Ground-state bootstrap of a chain of double wells

On the whole of ℝ³, with ħ = 1, H = ½(p_x² + p_y² + p_z²) + V and
  V = −0.5(x² + y² + z²) + 0.1(x⁴ + y⁴ + z⁴) + (x²y² + y²z²).
Bound the ground energy E₀ on both sides.

Bounds, including derived ones, are rounded outwards (lower ones down, upper ones up). Widths and growth factors come from the printed numbers, and keep two significant digits.

Expanded, V = 0.1x⁴ + x²y² + 0.1y⁴ + y²z² + 0.1z⁴ − 0.5x² − 0.5y² − 0.5z². The ground state is invariant under z → −z, y → −y, x → −x and (x, z) → (z, x). The partial derivatives of V are
  V_x = 0.4x³ + 2xy² − x
  V_y = 2x²y + 0.4y³ + 2yz² − y
  V_z = 2y²z + 0.4z³ − z
Stationarity, ⟨[H, O]⟩ = 0, gives
  O = xp_x: ⟨p_x²⟩ = 0.4⟨x⁴⟩ + 2⟨x²y²⟩ − ⟨x²⟩
  O = yp_y: ⟨p_y²⟩ = 2⟨x²y²⟩ + 0.4⟨y⁴⟩ + 2⟨y²z²⟩ − ⟨y²⟩
So E₀ = ⟨ε⟩, with ε = 0.3x⁴ + 3x²y² + 0.3y⁴ + 3y²z² + 0.3z⁴ − x² − y² − z².

Every state has ⟨O†O⟩ ≥ 0, and the ground state also has ⟨O†[H, O]⟩ ≥ 0, as O cannot lower its energy. For O = ∂_x + W, with a polynomial W, these are ⟨P⟩ ≥ 0 and ⟨N⟩ ≥ 0, where
  P = xV_x + W² − W_x, N = ½V_xx − 2WV_x + 0.5|∇W|², and likewise in the other variables.

From below:
  O = ∂_x + 0.2x: P₁ = 0.4x⁴ + 2x²y² − 0.96x² − 0.2
  O = ∂_y + 0.7y: P₂ = 2x²y² + 0.4y⁴ + 2y²z² − 0.51y² − 0.7
  O = ∂_z + 0.2z: P₃ = 2y²z² + 0.4z⁴ − 0.96z² − 0.2
  ε − 0.5P₁ − 0.5P₂ − 0.5P₃ = 0.1x⁴ + x²y² + 0.1y⁴ + y²z² + 0.1z⁴ − 0.52x² − 0.745y² − 0.52z² + 0.55
This equals −0.9 + 0.86x²y² + 0.86y²z² + vᵀGv, where the positive pivots of G's Gaussian elimination show that it is a sum of squares:
  v = (z², y², x², 1), G = [0.1, 0.07, 0, −0.26; 0.07, 0.1, 0.07, −0.3725; 0, 0.07, 0.1, −0.26; −0.26, −0.3725, −0.26, 1.45], pivots ≈ 0.10, 0.051, 0.0039, 0.062
Hence E₀ ≥ −0.9.

From above:
  O = ∂_x + 2.4x: N₄ = −1.92x⁴ − 9.6x²y² + 5.4x² + y² + 2.38
  O = ∂_y + 2.1y: N₅ = −8.4x²y² − 1.68y⁴ − 8.4y²z² + x² + 4.8y² + z² + 1.705
  O = ∂_z + 2.4z: N₆ = −9.6y²z² − 1.92z⁴ + y² + 5.4z² + 2.38
  −ε − 0.16N₄ − 0.21N₅ − 0.16N₆ = 0.0072x⁴ + 0.3x²y² + 0.0528y⁴ + 0.3y²z² + 0.0072z⁴ − 0.074x² − 0.328y² − 0.074z² − 1.11965
This equals −1.67 + 0.276x²y² + 0.276y²z² + vᵀGv:
  v = (z², y², x², 1), G = [0.0072, 0.012, 0, −0.037; 0.012, 0.0528, 0.012, −0.164; 0, 0.012, 0.0072, −0.037; −0.037, −0.164, −0.037, 0.55035], pivots ≈ 0.0072, 0.033, 0.0028, 0.041
Hence E₀ ≤ 1.67.

Give weight 1 to x, y and z and weight 2 to each momentum. Both conditions, for all O up to a total weight, and stationarity, for products of two such O, form a semidefinite program in the moments. Its least and greatest ⟨H⟩ bound E₀, and its duals are checked exactly. The width between the bounds is relative to the zero-point energy, E₀ − min V ≈ 1.81.

constraints | free moments | lower | upper | width | seconds
⟨V⟩ with position moments only | 6 | −1.2501 | none | — | 0.02
weight 2, without ⟨O†[H, O]⟩ ≥ 0 | 6 | −0.81 | none | — | 0.03
weight 2 (13 operators) | 6 | −0.81 | 1.61 | 1.3 | 0.06
weight 3 (32 operators) | 14 | 0.527 | 0.88 | 0.20 | 0.1
weight 4 (71 operators) | 27 | 0.5576 | 0.585 | 0.015 | 0.4
weight 5 (140 operators) | 49 | 0.558837 | 0.55922 | 2.1×10⁻⁴ | 1
weight 6 (259 operators) | 81 | 0.55886395 | 0.5588690 | 2.8×10⁻⁶ | 6
weight 7 (448 operators) | 131 | 0.55886482 | 0.55886489 | 3.9×10⁻⁸ | 41

Trial states give E₀ ≤ 0.632 (Hartree product) and E₀ ≤ 0.55886487 (24 oscillator states a variable). The bootstrap's upper bound passes the first at weight 4.

With constraints left out at weight 5, each bound's distance from the opposite end of the best interval, [0.55886482, 0.55886487], grows by the factor in brackets:

restriction | lower | upper
momenta appear in no product | 0.524 (×1300) | 1.21 (×1800)
no O above weight 2 mixes variables | 0.459 (×3600) | 1.06 (×1400)
⟨O†[H, O]⟩ ≥ 0 only to weight 4, stationarity kept | 0.5576 (×45) | 0.585 (×74)
⟨O†O⟩ only to weight 4 | 0.55869 (×6.3) | 0.5648 (×17)
no O of weight 5 acts on x or z | 0.5577 (×42) | 0.580 (×60)

The same constraints bound other means. The further columns are uncertified.

mean of | certified at weight 5 | a loose optimum at weight 2, without ⟨O†[H, O]⟩ ≥ 0 | Hartree product state
x² | [0.82040, 0.82118] | 2.133 | 0.79
y² | [0.38725, 0.38777] | 0.71 | 0.32
x²y² | [0.23167, 0.23181] | 0 within 10⁻⁴ | 0.25
x²z² | [0.7196, 0.7219] | 5.63 | 0.62
x⁴ | [1.7538, 1.7555] | 5.626 | 1.57
p_x² | [0.34440, 0.34471] | 0.12 | 0.34

The loose optimum has ⟨x⁴⟩/⟨x²⟩² = 1.24, while the true ratio is in [2.600, 2.609]. O = x − 0.04x³ − 0.09xy² + 0.02xz² has zero mean, ⟨O[H, O]⟩ ≤ 0.4027 and ⟨O²⟩ ≥ 0.6783, so E₁ − E₀ ≤ 0.594 (diagonalization gives 0.592). The harmonic approximation min V + ½Σω, with min V ≈ −1.25 and ω ≈ 1.41, 1.41, 3.00, gives 1.66, which is provably too high.